Raising a lower bound with T1 and T2 operators, a few at a time: 5 electrons in 5 orbitals of BeN at 2.10 Å

BeN, with its nuclei 2.10 Å apart along z. We keep 5 electrons in 5 localized ROHF/cc-pVDZ orbitals of the doublet, and freeze the other 6. Filled in the mean field: 1 = σ(Be–N), 2 = px(N). Half filled: 3 = py(N). Empty: 4 = px(Be), 5 = σ*(Be–N).

Let a_p and b_p remove an up and a down electron from orbital p, and E_pq = a_p†a_q + b_p†b_q. Then H = Σ h_pq E_pq + ½ Σ (pq|rs) (E_pq E_rs − δ_qr E_ps) is defined by these rounded integrals, with h_pq = h_qp and (pq|rs) = (qp|rs) = (rs|pq). Any others are set to zero. That can drop small repulsion integrals, apart from their mean field, which we add to h. With that and the rounding, this H is only a model of the active space. Energies are in millihartree.
h11 = −1621, h22 = −2191, h33 = −2231, h44 = −1219, h55 = −2076, h15 = 411, h24 = 176
(11|11) = 353, (11|22) = 306, (11|33) = 308, (11|44) = 333, (11|55) = 337, (22|22) = 632, (22|33) = 588, (22|44) = 248, (22|55) = 559, (33|33) = 673, (33|44) = 240, (33|55) = 576, (44|44) = 359, (44|55) = 267, (55|55) = 612
(12|12) = 12, (13|13) = 10, (14|14) = 58, (15|15) = 87, (23|23) = 32, (24|24) = 27, (25|25) = 29, (34|34) = 2, (35|35) = 30, (45|45) = 18
(11|15) = 2, (11|24) = 3, (22|15) = −141, (22|24) = −90, (33|15) = −149, (33|24) = −82, (44|15) = 38, (44|24) = 18, (55|15) = −151, (55|24) = −72
(12|14) = 13, (12|25) = −13, (12|45) = 10, (13|35) = −14, (14|25) = 5, (14|45) = 29, (15|24) = 39, (23|34) = −7, (25|45) = −5

E₀ is the lowest energy of this finite-basis H for 5 electrons with total spin 1/2. ⟨H⟩ is linear in the moments γ_pq = ⟨E_pq⟩ and Γ(pq|rs) = ⟨E_pq E_rs⟩ − δ_qr γ_ps, the spin-free one- and two-electron reduced density matrices (RDMs). As H is real, we can take the state to be real, with γ_pq = γ_qp and Γ(pq|rs) = Γ(rs|pq) = Γ(qp|sr). Minimizing ⟨H⟩ over all values of the moments that meet a chosen set of necessary conditions is a semidefinite program, and gives a lower bound (the variational 2-RDM method, or bootstrap).

Our operators are the excitations E_pq, the triplet excitations M_pq = √6 b_p†a_q, the singlet pairs S_pq = b_q a_p + b_p a_q, the triplet pairs T_pq = √6 a_q a_p, the hole pairs S† and T†, and c_p = √2 a_p and c†. The square roots only clear fractions. Averaging a state over all directions of its spin leaves γ and Γ unchanged, so we always do so, for trial states too. Then γ and Γ determine the averages of our operators' products, through ⟨a_p†a_q⟩ = γ_pq/2, ⟨a_p†b_r†b_s a_q⟩ = [2Γ(pq|rs) + Γ(ps|rq)]/6 and ⟨a_p†a_r†a_s a_q⟩ = [Γ(pq|rs) − Γ(ps|rq)]/6, and the same with a and b exchanged.

The N-representability conditions that we impose are:
- Sum rules, two for the number of electrons and one for the total spin: Σ γ_pp = 5, Σ_r Γ(pq|rr) = 4γ_pq and Σ Γ(pq|qp) = −4.
- The square O†O has ⟨O†O⟩ ≥ 0 for every real combination O of the operators in a chosen basis, so that their moment matrix ⟨A†B⟩ is positive semidefinite. It has a block for each type of operator, and the constant 1 counts as type E. Complete blocks give the P (S, T), Q (S†, T†) and G (E, M) conditions.

For a cubic operator O, the three-body terms cancel in the anticommutator {O†, O} = O†O + OO†, which we take as its square. So ⟨{O†, O}⟩ ≥ 0 is one more condition on the same moments (Erdahl). Cubic operators in the basis get blocks of their own, with entries ⟨{A†, B}⟩. The blocks Ec and Ma hold the products E_pq c_r (spin 1/2) and M_pq a_r (spin 3/2), and if complete they give the T2 condition. Sc and Ta hold S_pq c_r (spin 1/2) and T_pq a_r (spin 3/2), and give T1. Not all are independent, as S_pq c_r + S_qr c_p + S_rp c_q = 0. As in the T2′ condition, block Ec can also take linear operators L′ and L″, through ⟨(O + L′)†(O + L′) + (O + L″)(O + L″)†⟩ ≥ 0. We still write this as ⟨{O†, O}⟩, counting L′ and L″ among O's terms and marking them, as in c1′ and c1″.

This H is small enough to diagonalize, so we do that first. To make a trial state, we take the main kets of the exact lowest state, and optimize and round their amplitudes. This trial state, which we don't normalize, gives an upper bound. In its kets, pq creates the singlet pair a_p†b_q† + a_q†b_p†, pp creates a_p†b_p†, and a lone p creates a_p†.
ψ = 100|11 22 3⟩ − 44|15 24 3⟩ + 43|11 24 3⟩ − 25|15 22 3⟩ + 19|11 23 4⟩ − 15|14 25 3⟩ − 14|22 55 3⟩ − 13|11 55 3⟩ − 13|22 35 1⟩ − 11|15 23 4⟩ − 11|24 35 1⟩ − 9|22 44 3⟩ − 9|24 55 3⟩ − 8|11 44 3⟩ + 7|44 55 3⟩ − 4|23 55 4⟩ − 3|13 44 5⟩
Its energy is U ≈ −5988.311, and its correlation energy, counted from its first ket, is 68. The orbitals hold 1.68, 1.59, 1.00, 0.40 and 0.33 electrons. By the gap we mean U minus the lower bound, and by a gain or loss a rise or fall of the lower bound. We also use E₀ to judge our progress and decide when to stop.

We start with every linear and quadratic operator in the basis. The bound is then −6008.73.

At each step we look for single operators or small groups that would rule out the current minimizer, and shortlist them, mainly by cheap estimates that use ψ. We try each candidate by solving again, and keep the one that raises the bound most per operator. Those that we show or work through are picked afterwards: the winner, and a sample that favours large gains and violations. Choices are made before rounding, and ties or very near ties are broken arbitrarily. Gains, losses and computed bounds follow from the rounded gaps, so a very small gain or loss shows as zero. Moments, matrix entries, weights and other diagnostics are each rounded from unrounded values, so they can disagree in the last digits, or show as zero when small. Numbers are computed in floating point unless they are called proved. Proved bounds are rounded outwards, and the windows between them come from the printed numbers, as do percentages. By the minimizer we mean the optimal moments, taken near their analytic centre if they aren't unique.

In tables, O combines the new operators, and perhaps some already in the basis, so that its square has a negative average at the minimizer.

Steps 1 and 2, showing only what we keep:
step | gap | add | O | ⟨{O†, O}⟩ | in ψ | gain
1 | 20.42 | T14a5 | T14a5 | −0.16 | 0.068 | 1.19
2 | 19.23 | S11c4, S14c5 | S14c5 − 0.3 S11c4 | −0.12 | 0.070 | 1.22

The dual solution is a certificate: it writes ⟨H⟩ as the bound plus nonnegative terms, such as weighted squares. A term's slack is its value in ψ, so the slacks add up to the gap and show where the bound, or ψ, falls short. In a tight certificate, an operator's square can therefore have a large weight only if the operator nearly annihilates ψ. A certificate's split into squares isn't unique, so squares that we quote in different places can come from different splits. If a square averages to −v at the minimizer, forcing it up to zero should raise the bound by about kv²/2, where k is its stiffness. A new operator often gains more than that, since it allows other squares too. One extra solve gives the stiffness of every square: 1/k = gᵀ(∇²Φ)⁻¹g, where g is the gradient of that average with respect to the independent moments, and Φ = −μ Σ log det is the interior-point solver's barrier, summed over the blocks and scalar inequalities, at the central path's point with μ = gap/200.

Step 3. The gap is 18.01. We try 31 candidates, and show 10.
Terms with most slack, taking at most one from each block: the square of E44 + 0.84 E11 + 0.73 E15 − 1.77 + … with weight 166 has 3.9; the square of M54 + 0.89 M12 − 0.78 M14 − 0.45 M25 + … with weight 8.3 has 2.4; the square of T14a5 with weight 16 has 1.1.
(a) The minimizer has Γ(25|52) = −0.36 (−0.30 in ψ; coefficient 29 in ⟨H⟩) and γ22 = 1.55 (1.59 in ψ). For A = E25c1 and B = E45c5,
⟨{A†, A}⟩ = 2γ22 − Γ(11|22) + Γ(11|55) + 2Γ(25|52) = −0.021
⟨{A†, B}⟩ = −Γ(12|45) − Γ(15|42) = 0.07, ⟨{B†, B}⟩ = γ44 − Γ(44|55) + Γ(55|55) = 0.11
So O = A − 0.4B has ⟨{O†, O}⟩ = −0.059, against 0.076 in ψ.
Adding E25c1 and E45c5 would give the enlarged matrix the lowest eigenvalue −0.053, whose eigenvector's square has stiffness 130, which suggests a gain of 0.18. They gain 0.19, and separately they gain 0.03 and 0.00.
(b) The minimizer has Γ(22|44) = 0.29 (0.39 in ψ) and Γ(22|22) = 1.14 (1.22 in ψ). For A = S22c4,
⟨{A†, A}⟩ = 8 − 8γ22 − 4γ44 + 4Γ(22|22) + 4Γ(22|44) = −0.18
So O = A has ⟨{O†, O}⟩ = −0.18, against 0.11 in ψ.
Adding S22c4 would give eigenvalue −0.20 and stiffness 41, so we expect 0.82. It gains 0.83.
(c) The minimizer has Γ(11|44) = 0.43 (0.54 in ψ) and Γ(22|44) = 0.29 (0.39 in ψ). For A = T12a4,
⟨{A†, A}⟩ = 6 − 3γ11 − 3γ22 − 3γ44 + Γ(11|22) + Γ(11|44) − Γ(12|21) − Γ(14|41) + Γ(22|44) − Γ(24|42) = −0.09
So O = A has ⟨{O†, O}⟩ = −0.090, against 0.10 in ψ.
Adding T12a4 would give eigenvalue −0.091 and stiffness 54, so we expect 0.22. It gains 0.16.
Gains from other candidates: E12c2, E52c4 and E54c2 → 0.83; E35c1 → 0.18; M11a5, M22a5 and M31a3 → 0.59; S23c4 → 0.47; S25c1 → 0.06; S33c5 → 0.05; S55c1 → 0.41.
We keep S22c4, which takes three electrons from px(N) and px(Be).

Step 4. The gap is 17.18. We try 24 candidates, and show 12.
(a) The minimizer has Γ(22|22) = 1.17 (1.22 in ψ) and Γ(22|44) = 0.35 (0.39 in ψ). For A = S22c4, B = S25c1 and C = S11c4,
⟨{A†, A}⟩ = 8 − 8γ22 − 4γ44 + 4Γ(22|22) + 4Γ(22|44) = 0.03
⟨{A†, B}⟩ = 2Γ(14|52) = −0.05, ⟨{B†, B}⟩ = 4 − 2γ11 − 2γ22 − 2γ55 + Γ(11|22) + Γ(11|55) + 2Γ(22|55) + 2Γ(25|52) = 0.03
⟨{A†, C}⟩ = 4Γ(12|12) = 0.15, ⟨{B†, C}⟩ = −2Γ(12|45) − 2Γ(15|42) = 0.13, ⟨{C†, C}⟩ = 8 − 8γ11 − 4γ44 + 4Γ(11|11) + 4Γ(11|44) = 0.67
So O = A + 0.9B − 0.4C has ⟨{O†, O}⟩ = −0.14, against 0.039 in ψ.
Adding S25c1 would give eigenvalue −0.072 and stiffness 210, so we expect 0.54. It gains 0.64.
(b) The minimizer has Γ(22|22) = 1.17 (1.22 in ψ) and Γ(22|44) = 0.35 (0.39 in ψ). For A = S22c4, B = S11c4 and C = S11c2,
⟨{A†, A}⟩ = 8 − 8γ22 − 4γ44 + 4Γ(22|22) + 4Γ(22|44) = 0.033
⟨{A†, B}⟩ = 4Γ(12|12) = 0.148, ⟨{B†, B}⟩ = 8 − 8γ11 − 4γ44 + 4Γ(11|11) + 4Γ(11|44) = 0.67
⟨{A†, C}⟩ = −4Γ(12|14) = −0.13, ⟨{B†, C}⟩ = −4γ24 + 4Γ(11|24) = 1.30, ⟨{C†, C}⟩ = 8 − 8γ11 − 4γ22 + 4Γ(11|11) + 4Γ(11|22) = 5.16
So O = A − 0.5B + 0.1C has ⟨{O†, O}⟩ = −0.052, against 0.068 in ψ.
Adding S11c2 would give eigenvalue −0.063 and stiffness 120, so we expect 0.24. It gains 0.49.
(c) The minimizer has Γ(35|53) = −0.34 (−0.29 in ψ; coefficient 30 in ⟨H⟩). For A = E35c1,
⟨{A†, A}⟩ = 2γ33 − Γ(11|33) + Γ(11|55) + 2Γ(35|53) = −0.052
So O = A has ⟨{O†, O}⟩ = −0.052, against 0.048 in ψ.
Adding E35c1 would give eigenvalue −0.052 and stiffness 130, so we expect 0.18. It gains 0.24.
Gains from other candidates: S12c5 → 0.08; S13c4, S35c2 and S35c4 → 1.11; S22c1 and S55c1 → 0.27; S33c4 → 0.04; S33c5 → 0.01; S35c1 → 0.10; S45c1 → 0.36; S55c4 → 0.43; T12a5 → 0.09.
We keep S25c1, which takes three electrons from σ(Be–N), px(N) and σ*(Be–N). To see why S25c1 and S11c4 go together, note that S25c1|15 22 3⟩ = −0.5 S11c4|11 24 3⟩. These kets have amplitudes −25 and 43 in ψ, so they cancel in S25c1 − 0.29 S11c4. Its square averages to 0.021 in ψ, against 0.054 for S25c1 alone. The new certificate has S25c1 in the square of S22c4 + 0.92 S25c1 − 0.36 S11c4 + 0.07 S14c5, with weight 6.9, and its cross terms with S25c1 supply 9.3 of the coefficient 20 of Γ(12|45) in ⟨H⟩.

Step 5. The gap is 16.54. We try 25 candidates, and show 11.
(a) The minimizer has γ55 = 0.39 (0.33 in ψ) and γ33 = 1.011 (1.000 in ψ). For A = S33c5,
⟨{A†, A}⟩ = 8 − 8γ33 − 4γ55 + 4Γ(33|33) + 4Γ(33|55) = −0.07
So O = A has ⟨{O†, O}⟩ = −0.070, against 0 in ψ.
Adding S33c5 would give eigenvalue −0.070 and stiffness 31, so we expect 0.08. It gains 0.08.
(b) The minimizer has Γ(22|22) = 1.14 (1.22 in ψ) and Γ(22|44) = 0.34 (0.39 in ψ). For A = S14c5, B = S22c4, C = S11c4 and D = S55c2,
⟨{A†, A}⟩ = 4 − 2γ11 − 2γ44 − 2γ55 + 2Γ(11|44) + Γ(11|55) + 2Γ(14|41) + Γ(44|55) = 0.031
⟨{A†, B}⟩ = −2Γ(12|52) = 0.020, ⟨{B†, B}⟩ = 8 − 8γ22 − 4γ44 + 4Γ(22|22) + 4Γ(22|44) = 0.053
⟨{A†, C}⟩ = 2γ15 − 2Γ(11|15) + 2Γ(14|45) = 0.14, ⟨{B†, C}⟩ = 4Γ(12|12) = 0.13, ⟨{C†, C}⟩ = 8 − 8γ11 − 4γ44 + 4Γ(11|11) + 4Γ(11|44) = 0.70
⟨{A†, D}⟩ = −2Γ(12|45) − 2Γ(15|42) = 0.13, ⟨{B†, D}⟩ = −4Γ(25|45) = 0.20, ⟨{C†, D}⟩ = 0, ⟨{D†, D}⟩ = 8 − 4γ22 − 8γ55 + 4Γ(22|55) + 4Γ(55|55) = 0.84
So O = A + B − 0.4C − 0.4D has ⟨{O†, O}⟩ = −0.11, against 0.050 in ψ.
Adding S55c2 would give eigenvalue −0.053 and stiffness 220, so we expect 0.31. It gains 0.72.
Gains from other candidates: E13c3 → 0.12; S11c2 → 0.45; S15c4 → 0.73; S15c4 and S55c4 → 1.09; S22c1 and S55c1 → 0.30; S33c2 → 0.05; S45c1 → 0.73; S55c4 → 0.52; T12a5 → 0.16.
We keep S15c4, which takes three electrons from σ(Be–N), px(Be) and σ*(Be–N). Note that S11c4|11 24 3⟩ = S15c4|15 24 3⟩. These kets have amplitudes 43 and −44 in ψ, so they cancel in S11c4 + 0.98 S15c4. Its square averages to 0.23 in ψ, against 0.74 for S11c4 alone. The new certificate has S15c4 in the square of S25c1 − 0.95 S11c4 + 0.85 S22c4 − 0.64 S15c4 + …, with weight 6.4, and its cross terms with S15c4 supply 15 of the coefficient 76 of Γ(15|44) in ⟨H⟩.

Step 6. The gap is 15.81. We try 24 candidates, and show 8.
The minimizer has Γ(22|33) = 1.53 (1.59 in ψ). For A = S33c2,
⟨{A†, A}⟩ = 8 − 4γ22 − 8γ33 + 4Γ(22|33) + 4Γ(33|33) = −0.044
So O = A has ⟨{O†, O}⟩ = −0.044, against 0 in ψ.
Adding S33c2 would give eigenvalue −0.054 and stiffness 20, so we expect 0.03. It gains 0.05.
Other candidates:
add | lowest eigenvector of the enlarged matrix | eigenvalue −v | eigenvector's square in ψ | k | kv²/2 | gain
E35c1 | E35c1 | −0.045 | 0.048 | 95 | 0.10 | 0.12
S33c5 | S33c5 | −0.064 | 0 | 33 | 0.07 | 0.05
S55c1 | S55c1 | −0.082 | 0.11 | 25 | 0.08 | 0.08
S55c2 | 0.6 S25c1 − 0.5 S14c5 − 0.4 S15c4 + 0.3 S55c2 + … | −0.055 | 0.026 | 170 | 0.26 | 0.64
S55c2, S55c4 | 0.7 S15c4 − 0.5 S55c2 + 0.3 S11c4 − 0.3 S25c1 + … | −0.12 | 0.038 | 61 | 0.44 | 1.13
S55c4 | 0.6 S22c4 + 0.6 S14c5 − 0.3 S15c4 + 0.1 S55c4 + … | −0.047 | 0.019 | 180 | 0.20 | 0.36
T12a5 | 0.9 T14a5 − 0.3 T12a5 | −0.016 | 0.068 | 220 | 0.03 | 0.08
We keep S55c2, which takes three electrons from px(N) and σ*(Be–N).

Step 7. The gap is 15.17. We try 23 candidates, and show 7.
Slack in each block or other part of the certificate, leaving out any that rounds to zero: E 6.6, M 3.5, S 1.4, S† 1.1, Sc 1.7, Ta 0.9.
The minimizer has Γ(11|33) = 1.714 (1.682 in ψ). For A = E13c3,
⟨{A†, A}⟩ = γ11 − Γ(11|33) + Γ(33|33) = −0.021
So O = A has ⟨{O†, O}⟩ = −0.021, against 0 in ψ.
Adding E13c3 would give eigenvalue −0.021 and stiffness 320, so we expect 0.07. It gains 0.03.
Other candidates:
add | eigenvector | −v | in ψ | k | kv²/2 | gain
S11c2, S15c2, S44c2 | 0.6 S11c4 − 0.5 S15c2 − 0.3 S44c2 − 0.3 S11c2 + … | −0.15 | 0.047 | 100 | 1.1 | 1.50
S12c5 | 0.7 S14c5 − 0.5 S11c4 − 0.3 S15c4 − 0.3 S12c5 + … | −0.014 | 0.064 | 400 | 0.04 | 0.14
S15c2 | 0.7 S14c5 − 0.4 S11c4 − 0.4 S22c4 + 0.3 S15c2 + … | −0.015 | 0.058 | 380 | 0.04 | 0.14
S33c5 | S33c5 | −0.052 | 0 | 35 | 0.05 | 0.03
S55c4 | 0.7 S15c4 − 0.5 S55c2 − 0.3 S22c4 − 0.3 S55c4 + … | −0.12 | 0.042 | 52 | 0.37 | 0.49
T12a5 | T14a5 − 0.3 T12a5 | −0.0092 | 0.068 | 310 | 0.01 | 0.03
We keep S11c2, S15c2 and S44c2.

Step 8. The gap is 13.67. We try 35 candidates, and show 6.
Gains from some candidates: E13c3 → 0.12; S22c1, S24c1, S24c5, S44c1 and S55c1 → 1.42; S23c4 → 0.16; S33c4 → 0.06; S33c5 → 0.12; T12a3, T13a4, T23a5 and T34a5 → 0.11.
A larger group can help where its members can't. So when progress is slow, we may also add many of a block's operators at once, and repeatedly drop those that the certificate needs least. Of the groups along the way that are small enough for one step (never over 14) and keep over 15% of the gain that the pruning starts with, we take the one that gains most per operator. Blocks that are hardly violated or lack fewer than four operators are left out. A dash means that the operators added gain too little to be worth pruning, or that pruning left no such group. In block Ec the pruning starts from only 64 of the missing operators.
block | lowest eigenvalue if complete | missing operators | gain from all | group left by pruning | its gain | per operator
Ec | −0.16 | 135 | 10.43 | – | – | –
Ma | −0.19 | 50 | 4.91 | M11a3, M22a3, M43a4, M53a5 | 1.18 | 0.30
Sc | −0.25 | 41 | 5.19 | S13c4, S23c1, S23c5, S33c5, S35c2, S35c4, S55c1, S55c4 | 3.32 | 0.42
Ta | −0.065 | 9 | 0.17 | – | – | –
We keep S13c4, S23c1, S23c5, S33c5, S35c2, S35c4, S55c1 and S55c4.

Step 9. The gap is 10.35. We try 30 candidates, and show 8.
Terms with most slack: the square of E44 + 0.87 E11 + 0.76 E15 − 1.86 + … with weight 145 has 2.4; the square of M15 + 0.99 M24 + 0.66 M11 + 0.43 M33 + … with weight 11 has 2.0.
(a) The minimizer has Γ(22|33) = 1.51 (1.59 in ψ). For A = S33c2,
⟨{A†, A}⟩ = 8 − 4γ22 − 8γ33 + 4Γ(22|33) + 4Γ(33|33) = −0.059
So O = A has ⟨{O†, O}⟩ = −0.059, against 0 in ψ.
Adding S33c2 would give eigenvalue −0.086 and stiffness 31, so we expect 0.11. It gains 0.25.
(b) The minimizer has Γ(13|31) = −0.59 (−0.65 in ψ; coefficient 10 in ⟨H⟩) and Γ(11|55) = 0.43 (0.31 in ψ). For A = M11a3 and B = M53a5,
⟨{A†, A}⟩ = 3γ11 − 3Γ(11|11) − Γ(11|33) − 2Γ(13|31) = 0.1890
⟨{A†, B}⟩ = Γ(11|55) + 2Γ(15|51) = 0.5023, ⟨{B†, B}⟩ = 3γ55 − Γ(33|55) − 2Γ(35|53) − 3Γ(55|55) = 1.312
So O = A − 0.4B has ⟨{O†, O}⟩ = −0.0029, against 0.17 in ψ.
Adding M11a3 and M53a5 would give eigenvalue −0.0029 and stiffness 39, so we expect less than 0.01. They gain 0.00.
Gains from other candidates: S13c2 → 0.06; S14c2 → 0.34; S22c1 → 0.31; S33c1 → 0.12; S44c1 → 0.31; T12a4 → 0.02.
We keep S14c2, which takes three electrons from σ(Be–N), px(N) and px(Be). Note that S55c1|11 55 3⟩ = −2 S14c2|11 24 3⟩. These kets have amplitudes −13 and 43 in ψ, so they cancel in S55c1 − 0.6 S14c2. Its square averages to 0.036 in ψ, against 0.11 for S55c1 alone. The new certificate has S14c2 in the square of S55c1 − 0.49 S14c2 + 0.2 S33c5, with weight 7.7.

Step 10. The gap is 10.01. We try 38 candidates, and show 10.
Slack by part: E 2.6, M 3.6, S 0.7, S† 0.2, Sc 2.1, Ta 0.8.
(a) The minimizer has Γ(22|33) = 1.51 (1.59 in ψ) and Γ(22|22) = 1.10 (1.22 in ψ). For A = S33c2 and B = S22c4,
⟨{A†, A}⟩ = 8 − 4γ22 − 8γ33 + 4Γ(22|33) + 4Γ(33|33) = −0.021
⟨{A†, B}⟩ = −4Γ(23|43) = −0.042, ⟨{B†, B}⟩ = 8 − 8γ22 − 4γ44 + 4Γ(22|22) + 4Γ(22|44) = 0.05
So O = A + 0.5B has ⟨{O†, O}⟩ = −0.051, against 0.027 in ψ.
Adding S33c2 would give eigenvalue −0.065 and stiffness 37, so we expect 0.08. It gains 0.22.
(b) The minimizer has Γ(13|31) = −0.58 (−0.65 in ψ; coefficient 10 in ⟨H⟩) and Γ(11|11) = 1.441 (1.413 in ψ). For A = M11a3, B = M53a5 and C = M22a3,
⟨{A†, A}⟩ = 3γ11 − 3Γ(11|11) − Γ(11|33) − 2Γ(13|31) = 0.171
⟨{A†, B}⟩ = Γ(11|55) + 2Γ(15|51) = 0.51, ⟨{B†, B}⟩ = 3γ55 − Γ(33|55) − 2Γ(35|53) − 3Γ(55|55) = 1.33
⟨{A†, C}⟩ = −Γ(11|22) − 2Γ(12|21) = −0.36, ⟨{B†, C}⟩ = Γ(22|55) + 2Γ(25|52) = −0.29, ⟨{C†, C}⟩ = 3γ22 − 3Γ(22|22) − Γ(22|33) − 2Γ(23|32) = 1.69
So O = A − 0.3B + 0.2C has ⟨{O†, O}⟩ = −0.057, against 0.14 in ψ.
Adding M11a3, M22a3 and M53a5 would give eigenvalue −0.052 and stiffness 40, so we expect 0.05. They gain 0.05, though none of them helps alone.
(c) The minimizer has Γ(24|42) = 0.24 (0.19 in ψ; coefficient 27 in ⟨H⟩) and Γ(23|34) = 0.10 (0.00 in ψ; coefficient −14 in ⟨H⟩). For A = M42a4, B = M52a5 and C = M33a4,
⟨{A†, A}⟩ = 3γ44 − Γ(22|44) − 2Γ(24|42) − 3Γ(44|44) = 0.168
⟨{A†, B}⟩ = −Γ(44|55) − 2Γ(45|54) = −0.36, ⟨{B†, B}⟩ = 3γ55 − Γ(22|55) − 2Γ(25|52) − 3Γ(55|55) = 1.33
⟨{A†, C}⟩ = −2Γ(23|34) − Γ(24|33) = −0.59, ⟨{B†, C}⟩ = 0, ⟨{C†, C}⟩ = 3γ33 − 3Γ(33|33) − Γ(33|44) − 2Γ(34|43) = 2.38
So O = A + 0.3B + 0.2C has ⟨{O†, O}⟩ = −0.069, against 0.14 in ψ.
Adding M33a4, M42a4 and M52a5 would give eigenvalue −0.070 and stiffness 36, so we expect 0.09. They gain 0.07, though none of them helps alone.
Gains from other candidates: M11a3 and M53a5 → 0.00; S12c3 → 0.06; S14c3 → 0.18; S24c5 → 0.05; S33c1 → 0.09; S34c1 → 0.18; T12a4 → 0.01.
We keep S33c2, which takes three electrons from px(N) and py(N).

Step 11. The gap is 9.79. We try 41 candidates, and show 4.
Gains from some candidates: M11a3, M22a3, M43a4 and M53a5 → 0.69; M11a3, M22a3 and M53a5 → 0.07; S12c4, S22c1 and S44c1 → 0.39; T12a4 → 0.01.
We again add many operators at once and prune them. In block Ec the pruning starts from only 64 of the missing operators.
block | lowest eigenvalue if complete | missing operators | gain from all | group left by pruning | its gain | per operator
Ec | −0.12 | 135 | 6.70 | E12c1, E14c1, E22c2, E24c2, E32c3, E33c2, E34c3, E51c2, E52c1, E54c1, E54c5, c2″, c4″ | 1.60 | 0.12
Ma | −0.13 | 50 | 2.70 | M11a5, M21a4, M22a5, M24a5, M31a3, M33a5, M41a2, M41a4, M42a5, M44a5, M51a5 | 1.88 | 0.17
Sc | −0.12 | 31 | 1.31 | S22c1, S25c4, S33c4, S34c1, S44c1 | 0.70 | 0.14
Ta | −0.011 | 9 | 0.01 | – | – | –
We keep M11a5, M21a4, M22a5, M24a5, M31a3, M33a5, M41a2, M41a4, M42a5, M44a5 and M51a5.

Step 12. The gap is 7.91. We try 27 candidates, and show 10.
(a) The minimizer has Γ(22|22) = 1.15 (1.22 in ψ) and Γ(22|44) = 0.33 (0.39 in ψ). For A = S22c4, B = S33c4, C = S15c2 and D = S55c4,
⟨{A†, A}⟩ = 8 − 8γ22 − 4γ44 + 4Γ(22|22) + 4Γ(22|44) = 0.083
⟨{A†, B}⟩ = 4Γ(23|23) = −0.081, ⟨{B†, B}⟩ = 8 − 8γ33 − 4γ44 + 4Γ(33|33) + 4Γ(33|44) = 0.196
⟨{A†, C}⟩ = −2Γ(12|54) − 2Γ(14|52) = 0.211, ⟨{B†, C}⟩ = 0, ⟨{C†, C}⟩ = 4 − 2γ11 − 2γ22 − 2γ55 + Γ(11|22) + 2Γ(11|55) + 2Γ(15|51) + Γ(22|55) = 0.85
⟨{A†, D}⟩ = 4Γ(25|25) = −0.479, ⟨{B†, D}⟩ = 4Γ(35|35) = −0.04, ⟨{C†, D}⟩ = 2Γ(15|24) = −1.08, ⟨{D†, D}⟩ = 8 − 4γ44 − 8γ55 + 4Γ(44|55) + 4Γ(55|55) = 4.74
So O = A + 0.4B − 0.2C + 0.07D has ⟨{O†, O}⟩ = −0.017, against 0.015 in ψ.
Adding S33c4 would give eigenvalue −0.033 and stiffness 300, so we expect 0.16. It gains 0.28.
(b) The minimizer has γ55 = 0.37 (0.33 in ψ). For A = S55c1 and B = S45c2,
⟨{A†, A}⟩ = 8 − 4γ11 − 8γ55 + 4Γ(11|55) + 4Γ(55|55) = 0.041
⟨{A†, B}⟩ = 2Γ(12|54) = −0.201, ⟨{B†, B}⟩ = 4 − 2γ22 − 2γ44 − 2γ55 + Γ(22|44) + Γ(22|55) + 2Γ(44|55) + 2Γ(45|54) = 0.81
So O = A + 0.25B has ⟨{O†, O}⟩ = −0.0089, against 0.040 in ψ.
Adding S45c2 would give eigenvalue −0.015 and stiffness 560, so we expect 0.06. It gains 0.11.
(c) The minimizer has γ33 = 1.026 (1.000 in ψ) and γ55 = 0.37 (0.33 in ψ). For A = S33c5 and B = S33c1,
⟨{A†, A}⟩ = 8 − 8γ33 − 4γ55 + 4Γ(33|33) + 4Γ(33|55) = 0
⟨{A†, B}⟩ = −4γ15 + 4Γ(15|33) = −0.100, ⟨{B†, B}⟩ = 8 − 4γ11 − 8γ33 + 4Γ(11|33) + 4Γ(33|33) = 0.26
So O = A + 0.3B has ⟨{O†, O}⟩ = −0.037, against 0 in ψ.
Adding S33c1 would give eigenvalue −0.038 and stiffness 97, so we expect 0.07. It gains 0.12.
Gains from other candidates: M12a4 → 0.11; M21a2 → 0.03; M52a4 → 0.05; S12c3 → 0.02; S13c2 → 0.02; S14c3 → 0.17; S22c1, S24c1 and S44c1 → 0.40.
We keep S33c4, which takes three electrons from py(N) and px(Be).

Step 13. The gap is 7.63. We try 36 candidates, and show 10.
add | eigenvector | −v | in ψ | k | kv²/2 | gain
M12a4 | 0.6 M11a5 + 0.5 M21a4 − 0.4 M44a5 + 0.2 M12a4 + … | −0.010 | 0.065 | 1000 | 0.05 | 0.11
M22a3, M43a4, M53a5 | 0.9 M43a4 − 0.4 M22a3 + 0.2 M53a5 | −0.016 | 0.085 | 64 | 0.01 | 0.01
M52a4 | 0.5 M44a5 − 0.4 M21a4 + 0.4 M41a4 + 0.3 M52a4 + … | −0.011 | 0.066 | 910 | 0.06 | 0.14
S12c3 | 0.6 S23c5 + 0.5 S13c4 − 0.4 S35c2 − 0.05 S12c3 + … | −0.0016 | 0.030 | 2800 | <0.01 | 0.02
S22c5 | 0.9 S33c5 − 0.5 S55c1 + 0.2 S14c2 + 0.08 S22c5 | −0.0020 | 0.010 | 560 | <0.01 | 0.01
S25c4, S44c1 | 0.9 S55c1 − 0.4 S44c1 + 0.3 S25c4 − 0.2 S14c2 + … | −0.035 | 0.016 | 370 | 0.23 | 0.27
S33c1 | 0.9 S33c5 + 0.3 S33c1 + 0.2 S55c1 − 0.08 S14c2 | −0.030 | 0.0011 | 120 | 0.05 | 0.10
S34c1 | 0.5 S23c1 − 0.5 S34c1 − 0.4 S35c2 + 0.4 S23c5 + … | −0.034 | 0.037 | 160 | 0.09 | 0.14
S44c1 | 0.9 S55c1 − 0.3 S14c2 − 0.3 S44c1 | −0.019 | 0.035 | 550 | 0.10 | 0.14
S44c5 | 0.9 S55c1 − 0.5 S14c2 − 0.04 S33c5 + 0.018 S44c5 | −0.0015 | 0.027 | 2000 | <0.01 | 0.01
We keep M52a4, which takes two electrons from px(N) and px(Be) and puts one into σ*(Be–N).

Step 14. The gap is 7.49. We try 30 candidates, and show 4.
Terms with most slack: the square of E44 + 0.93 E11 + 0.84 E15 − 1.91 + … with weight 141 has 2.2; the square of M44a5 + 0.97 M11a5 + 0.87 M41a4 − 0.77 M21a4 + … with weight 6.0 has 1.9.
Gains from some candidates: M12a4 → 0.08; S14c3 → 0.11; S33c1 → 0.09; S44c1 → 0.11.
We again add many operators at once and prune them. In block Ec the pruning starts from only 64 of the missing operators.
block | lowest eigenvalue if complete | missing operators | gain from all | group left by pruning | its gain | per operator
Ec | −0.084 | 135 | 4.40 | E11c4, E15c2, E22c2, E24c2, E32c3, E33c2, E34c3, E51c4, E54c5, c4″ | 0.89 | 0.089
Ma | −0.085 | 38 | 0.80 | M11a3, M22a3, M43a4, M53a5 | 0.32 | 0.080
Sc | −0.12 | 30 | 0.78 | S25c4, S44c1 | 0.24 | 0.12
We keep S25c4 and S44c1.

Step 15. The gap is 7.25. We try 29 candidates, and show 4.
Slack by part: E 2.1, M 0.2, S 0.7, S† 0.3, Ma 2.7, Sc 1.1, Ta 0.2.
Gains from some candidates: M12a4 → 0.09; M22a3, M43a4 and M53a5 → 0.03; S14c3 → 0.13; S34c1 → 0.13.
We again add many operators at once and prune them. In block Ec the pruning starts from only 64 of the missing operators.
block | lowest eigenvalue if complete | missing operators | gain from all | group left by pruning | its gain | per operator
Ec | −0.084 | 135 | 4.16 | E11c4, E22c2, E24c2, E32c3, E34c3, E44c4, E51c2, E54c5, c4′, c4″ | 0.70 | 0.070
Ma | −0.088 | 38 | 0.94 | M11a3, M22a3, M43a4, M53a5 | 0.33 | 0.083
Sc | −0.12 | 28 | 0.54 | S22c1, S33c1 | 0.13 | 0.065
Ta | −0.00041 | 9 | 0.00 | – | – | –
We keep S14c3, which takes three electrons from σ(Be–N), py(N) and px(Be).

Step 16. The gap is 7.12. We try 29 candidates, and show 4.
Gains from some candidates: M11a3, M22a3, M43a4 and M53a5 → 0.40; S11c5, S12c4 and S22c1 → 0.20; S33c1 → 0.05; S45c2 → 0.01.
We again add many operators at once and prune them. In block Ec the pruning starts from only 64 of the missing operators.
block | lowest eigenvalue if complete | missing operators | gain from all | group left by pruning | its gain | per operator
Ec | −0.064 | 135 | 4.04 | – | – | –
Ma | −0.074 | 38 | 0.91 | M11a3, M13a5, M22a3, M43a4, M51a3, M53a5 | 0.65 | 0.11
Sc | −0.048 | 27 | 0.41 | S22c1, S33c1 | 0.11 | 0.055
Ta | −0.00031 | 9 | 0.00 | – | – | –
We keep M11a3, M13a5, M22a3, M43a4, M51a3 and M53a5.

At steps 2, 9, 12 and 13 we also tried adding many operators at once and pruning them, but got no better small group. With 42 operators added, the bound is −5994.78 and the gap is 6.47. We stop here to keep the program small.

To judge what completing one block would gain, we can add up kv²/2 over the negative eigenvectors that it would have at the last minimizer:
block | lowest eigenvalue | Σ kv²/2 | gain
Ec | −0.060 | 4.5 | 3.44
Ma | −0.027 | 0.19 | 0.26
Sc | −0.073 | 0.59 | 0.67
Ta | 0.012 | 0 | 0.00
Completing every cubic block would leave a gap of 2.962.

A cheaper search takes the candidate with the highest score per operator at each step, without trying the others. Let −v be the lowest eigenvalue that the candidate's block would have at the minimizer, and s the average in ψ of that eigenvector's square. To offset the factors √6, we divide the violations in blocks Ma and Ta by 1.5 before comparing them. From the same start, each score picks up to 18 operators, and stops sooner if it finds no candidate that fits. These are its picks, and the gap after each:
By the violation v: S22c4 → 19.77; S33c2 → 19.65; S33c4 → 19.29; S33c5 → 19.05; S55c1 → 18.66; S44c1 → 18.33; S55c4 → 17.91; E35c1 → 17.45; T14a5 → 16.82; S14c5 → 16.39; S45c1 and S55c2 → 14.92; S11c4 → 14.04; S25c1 → 13.37; S22c1, S24c1 and S45c2 → 12.39; S14c2 → 12.25.
By the relative violation v/(v + s): E43c3 → 20.42; E23c3 → 20.34; E13c3 → 20.33; E53c3 → 20.26; S33c2 → 20.26; S33c4 → 20.01; S33c5 → 19.71; S33c1 → 19.50; S44c2 → 19.46; S22c4 → 18.70; S14c5 → 18.14; S11c5 → 18.14; S55c4 → 17.27; T14a5 → 16.54; S55c2 → 16.41; S45c1 → 14.98; S12c5 → 14.62; S25c4 → 14.62.
By their product v²/(v + s): S22c4 → 19.77; S33c2 and S33c4 → 19.29; S33c5 → 19.05; S55c1 → 18.66; S22c1 → 18.27; T14a5 → 17.32; S11c2 and S11c4 → 16.98; S14c5 → 16.42; S25c1 → 15.70; S22c5, S24c1 and S44c1 → 14.46; S33c1 → 14.05; S12c5 and S45c1 → 12.88; S55c2 → 12.01.
By the estimate kv²/2, capped at gap × v/(v + s): T14a5 → 19.23; S11c4 and S14c5 → 18.01; S22c4 → 17.18; S25c1 → 16.54; S15c4 → 15.81; S13c4, S35c2, S35c4 and S45c3 → 14.70; E13c3 → 14.34; S55c2 → 13.60; S23c1 and S23c5 → 12.39; S55c4 → 11.89; S55c1 → 11.63; S12c5 → 11.15; T12a4 → 10.98.
The search above, which also added many operators at once and pruned them, left 10.35 after 18 operators.

The sum-of-squares certificate for the conditions that we chose, rounded to rational numbers and verified in exact arithmetic, proves E₀ ≥ −5994.79. These are some of its main squares:
weight | operator | slack
14 | M11a5 + 0.29 M41a4 + 0.28 M22a5 + 0.26 M51a5 + … | 1.0
13 | S25c1 − 0.74 S11c4 + 0.51 S15c2 − 0.39 S15c4 + … | 0.4
11 | M43a4 + 0.66 M53a5 − 0.63 M11a3 − 0.53 M22a3 + … | 0.4
8.9 | S22c4 − 0.61 S15c4 − 0.45 S11c4 + 0.36 S33c4 + … | 0.1
5.3 | S13c4 − 0.77 S35c2 + 0.74 S23c5 − 0.64 S35c4 + … | 0.3
4.1 | M21a4 − 0.83 M44a5 − 0.66 M51a5 − 0.6 M41a4 + … | 0.8
Note that (S13c4)†|15 22 3⟩ = −(S35c4)†|11 22 3⟩ and (S13c4)†|22 35 1⟩ = −(S35c4)†|11 22 3⟩. In ψ, |15 22 3⟩, |22 35 1⟩ and |11 22 3⟩ have amplitudes −25, −13 and 100, so they cancel in the adjoint of S13c4 − 0.38 S35c4. Its square averages to 0.55 in ψ, against 0.84 for S13c4 alone.

With the trial state, we have proved −5994.79 ≤ E₀ ≤ −5988.31, a window of 6.48, or 10% of ψ's correlation energy. Our earlier diagonalization gave E₀ ≈ −5988.50, so the lower bound is off by 6.29 and the upper by 0.19.